A bound from hypervirial identities for a quadratic-plus-cubic potential in five dimensions

(a) A particle in five dimensions has H = −∇² + V with V = 2r³ − r²/4 (ħ²/2m = 1). E₀ is its lowest energy with angular momentum ℓ = 1. Bound E₀ from below using only the relations between the moments of an eigenstate.
(b) As in (a), with V = 2r³ − r².

Bounds are rounded outwards (lower ones down, upper ones up). Gaps and percentages come from the rounded numbers as printed.

(a) Writing ψ = rYf(r), with Y a spherical harmonic, makes f a radial function in 7 dimensions, with ∇²f = f″ + 6f′/r and weight r⁶.

In an eigenstate the commutator of H with rⁿ⁺¹ d/dr averages to zero. Eliminating f′² by the equation of motion leaves E⟨rⁿ⟩ = ⟨rⁿV + rⁿ⁺¹V′/(2n + 2)⟩ − (n(n − 5)(n + 5)/(4(n + 1)))⟨rⁿ⁻²⟩. A combination of these reads E⟨w⟩ = ⟨wU⟩, and if its weight w(r) is positive then E ≥ inf U.

Here
  n = 0: E = ⟨5r³ − r²/2⟩
  n = 1: E⟨r⟩ = ⟨7r⁴/2 − 3r³/8 + 3/r⟩
The weight w = r + 1/4 gives wU = 7r⁴/2 + 7r³/8 − r²/8 + 3/r, and
  r(4r + 1)(U − 31/6) = 14r⁵ + 7r⁴/2 − r³/2 − 62r²/3 − 31r/6 + 12 = (r − 5/6)²(14r³ + 161r²/6 + 4254r/125 + 432/25) + 117r³/250 + 751r²/5400 ≥ 0
so E₀ ≥ 31/6 > 5.16.

Upper bound. The mean energy of any trial state is at least E₀. The state f = e^(−a²r²/2) has ⟨rⁿ⁺²⟩/⟨rⁿ⟩ = (n + 7)/(2a²) and ⟨r⟩ = 16/(5√π·a), and kinetic energy 7a²/2. So ⟨H⟩ = 7a²/2 + 128/(5√π·a³) − 7/(8a²), which has a minimum near a = 1.42, and a = 7/5 gives E₀ ≤ 343/50 + 3200/(343√π) − 25/56 < 11.68.

So 5.16 ≤ E₀ ≤ 11.68, a gap of 56% of the height above the bottom of the well (11.6). Numerically (uncertified) E₀ ≈ 11.643. On the same scale the lower bound misses it by 56%, and the upper by 0.32%.

(b) Here
  n = 1: E⟨r⟩ = ⟨7r⁴/2 − 3r³/2 + 3/r⟩
The weight w = r gives wU = 7r⁴/2 − 3r³/2 + 3/r, and
  r²(U − 19/4) = 7r⁵/2 − 3r⁴/2 − 19r²/4 + 3 = (r − 1)²(7r³/2 + 11r²/2 + 15r/2 + 3/4) + 4(r − 3/4)² ≥ 0
so E₀ ≥ 19/4 = 4.75.

Upper bound. The state f = e^(−a²r²/2) has ⟨rⁿ⁺²⟩/⟨rⁿ⟩ = (n + 7)/(2a²) and ⟨r⟩ = 16/(5√π·a), and kinetic energy 7a²/2. So ⟨H⟩ = 7a²/2 + 128/(5√π·a³) − 7/(2a²), which has a minimum near a = 1.37, and a = 4/3 gives E₀ ≤ 56/9 + 54/(5√π) − 63/32 < 10.35.

So 4.75 ≤ E₀ ≤ 10.35, a gap of 54% of the height above the bottom of the well (10.3). Numerically (uncertified) E₀ ≈ 10.289. On the same scale the lower bound misses it by 54%, and the upper by 0.59%.